The order of the low levels of Li₂⁴⁺ at R = 2 bohr

Two electrons move in the continuum around fixed nuclei: Li(1) and Li(2) are a distance R apart, where R = 2. In atomic units Ĥ = h₁ + h₂ + 1/r₁₂, with h = −∇²/2 − 3/r_Li(1) − 3/r_Li(2). Energies omit the nuclear repulsion, 9/2 = 4.5. The point group is D∞h, of whose rotations about the z axis only multiples of 45° are used to sort the states. Levels are numbered 1¹Σg⁺, 2¹Σg⁺, … in each sector. How much of their order can be proved?

Bounds are rounded outwards (lower ones down, upper ones up). Gaps come from the printed numbers.

The states of h below −0.92 are counted by the eigenvalues above 1 of its Birman–Schwinger kernel. Expanding that in 1300 Sturmians, with a bound on the rest, shows that eigenvalue number 28 is at most 0.967, so there are only 27: 5×σg + 4×σu + 3×πu + 2×πg + 2×δg + δu + φu. Gaussian orbitals |i⟩ approximate those, and 2×πu + 3×σg + 2×σu + πg + δg more allow for correlation. Bounds on their residuals prove h ≥ Σ eᵢ|i⟩⟨i| − 0.92(1 − P), where P projects on all 40. These are the main ones used below, with their radius about the centre of charge and their e:

orbital | √⟨r²⟩ | e
1σg | 1.10 | −6.109
1σu | 1.14 | −5.917
2σg | 1.27 | −2.813
1πu | 1.58 | −2.673
3σg | 2.2 | −2.229
1πg | 1.9 | −2.048
2σu | 2.4 | −2.047

Without repulsion a configuration has its bare energy, the sum of its e. A state with an electron outside P is only known to lie above −6.109 − 0.92 = −7.029, a ceiling on every bound from these orbitals. Bazley's projection restores part of the repulsion: by Cauchy–Schwarz, 1/r₁₂ is at least the operator that is (Q r₁₂ Q)⁻¹ on a set Q of configurations and 0 elsewhere, so that replacement lowers every level. Here Q holds all 1600 products, and the true Ĥ in the same space gives upper bounds (26 s). Each gap is relative to the level's distance below the one-electron ion at −6.108.

level | leading configuration (uncertified) | its bare energy | lower | upper | gap
1¹Σg⁺ | (1σg)² 65% | −6.109 − 6.109 = −12.218 | −11.545 | −11.537 | 0.15%
1³Σu⁺ | 1σg 1σu over 99% | −6.109 − 5.917 = −12.026 | −11.511 | −11.507 | 0.074%
1¹Σu⁺ | 1σg 1σu 96% | −6.109 − 5.917 = −12.026 | −10.449 | −10.298 | 3.6%
2¹Σg⁺ | (1σu)² 63% | −5.917 − 5.917 = −11.834 | −10.409 | −10.262 | 3.5%
1³Σg⁺ | 1σg 2σg 97% | −6.109 − 2.813 = −8.922 | −8.228 | −8.212 | 0.76%
1³Πu | 1σg 1πu 95% | −6.109 − 2.673 = −8.782 | −8.195 | −8.187 | 0.38%
1¹Πu | 1σg 1πu 93% | −6.109 − 2.673 = −8.782 | −8.151 | −8.136 | 0.74%
3¹Σg⁺ | 1σg 2σg 91% | −6.109 − 2.813 = −8.922 | −8.099 | −8.041 | 3.0%
2³Σu⁺ | 1σu 2σg 97% | −5.917 − 2.813 = −8.730 | −8.046 | −8.030 | 0.83%
1¹Πg | 1σu 1πu 84% | −5.917 − 2.673 = −8.590 | −8.014 | −8.005 | 0.47%
1³Πg | 1σu 1πu 89% | −5.917 − 2.673 = −8.590 | −8.013 | −8.006 | 0.37%
2¹Σu⁺ | 1σu 2σg 92% | −5.917 − 2.813 = −8.730 | −7.932 | −7.874 | 3.3%
2³Σg⁺ | 1σg 3σg 87% | −6.109 − 2.229 = −8.338 | −7.889 | −7.883 | 0.34%
4¹Σg⁺ | 1σg 3σg 81% | −6.109 − 2.229 = −8.338 | −7.863 | −7.852 | 0.63%
3¹Σu⁺ | 1σg 2σu 52% | −6.109 − 2.047 = −8.156 | −7.802 | −7.798 | 0.24%
3³Σu⁺ | 1σg 2σu 56% | −6.109 − 2.047 = −8.156 | −7.792 | −7.787 | 0.30%
2³Πg | 1σg 1πg 86% | −6.109 − 2.048 = −8.157 | −7.573 | −7.553 | 1.4%
4³Σu⁺ | 1σu 3σg 54% | −5.917 − 2.229 = −8.146 | −7.534 | −7.518 | 1.1%
2¹Πg | 1σg 1πg 78% | −6.109 − 2.048 = −8.157 | −7.523 | −7.487 | 2.6%
4¹Σu⁺ | 1σu 3σg 48% | −5.917 − 2.229 = −8.146 | −7.473 | −7.432 | 3.1%
3³Σg⁺ | 1σu 2σu 84% | −5.917 − 2.047 = −7.964 | −7.450 | −7.436 | 1.1%

The same calculation puts every other level at −7.406 or above, so exactly 8·1 + 3·2 + 7·3 + 3·6 = 53 states lie lower, counting each level's spin and spatial degeneracy. The proved order is 1¹Σg⁺ < 1³Σu⁺ < {1¹Σu⁺, 2¹Σg⁺} < 1³Σg⁺ < 1³Πu < 1¹Πu < {3¹Σg⁺, 2³Σu⁺} < {1¹Πg, 1³Πg} < {2¹Σu⁺, 2³Σg⁺} < 4¹Σg⁺ < 3¹Σu⁺ < 3³Σu⁺ < 2³Πg < {4³Σu⁺, 2¹Πg} < {4¹Σu⁺, 3³Σg⁺}, with overlapping enclosures in braces. Repulsion puts 1³Πg below 2¹Σu⁺, although 1σu 1πu starts 0.140 above 1σu 2σg.

Separate Temple–Lehmann bounds with correlated Gaussians narrow 1¹Σg⁺ to [−11.5382798, −11.5382725], 1³Σu⁺ to [−11.50721017, −11.50720595], 1¹Σu⁺ to [−10.3101892, −10.3101668], 2¹Σg⁺ to [−10.273316, −10.273301], 1³Σg⁺ to [−8.215645, −8.215247], 2³Σu⁺ to [−8.03417, −8.03368], 3³Σu⁺ to [−7.78851, −7.78802] and 4³Σu⁺ to [−7.5247, −7.5235]. That sharpens the order to 1¹Σg⁺ < 1³Σu⁺ < 1¹Σu⁺ < 2¹Σg⁺ < 1³Σg⁺ < 1³Πu < 1¹Πu < 3¹Σg⁺ < 2³Σu⁺ < {1¹Πg, 1³Πg} < {2¹Σu⁺, 2³Σg⁺} < 4¹Σg⁺ < 3¹Σu⁺ < 3³Σu⁺ < 2³Πg < 4³Σu⁺ < 2¹Πg < {4¹Σu⁺, 3³Σg⁺}.

Where one configuration makes up at least half of both a triplet and a singlet of the same symmetry, the best of these enclosures test Hund's rule. The means are those of the pure configuration in each spin:

configuration | levels | ⟨r₁₂⟩ | ⟨1/r₁₂⟩ | singlet − triplet | lower level
1σg 1σu | 1³Σu⁺, 1¹Σu⁺ | 2.04, 0.732 | 0.521, 1.87 | [1.19701675, 1.19704337] | triplet
1σg 2σg | 1³Σg⁺, 3¹Σg⁺ | 1.57, 1.50 | 0.743, 0.949 | [0.116247, 0.174645] | triplet
1σg 1πu | 1³Πu, 1¹Πu | 1.84, 1.73 | 0.641, 0.734 | [0.036, 0.059] | triplet
1σu 2σg | 2³Σu⁺, 2¹Σu⁺ | 1.65, 1.49 | 0.733, 0.926 | [0.10168, 0.16017] | triplet
1σu 1πu | 1³Πg, 1¹Πg | 1.82, 1.80 | 0.648, 0.706 | [−0.008, 0.008] | undecided
1σg 3σg | 2³Σg⁺, 4¹Σg⁺ | 2.32, 2.29 | 0.520, 0.597 | [0.020, 0.037] | triplet
1σg 2σu | 3³Σu⁺, 3¹Σu⁺ | 2.45, 2.43 | 0.507, 0.579 | [−0.01398, −0.00949] | singlet
1σg 1πg | 2³Πg, 2¹Πg | 2.06, 2.04 | 0.599, 0.669 | [0.030, 0.086] | triplet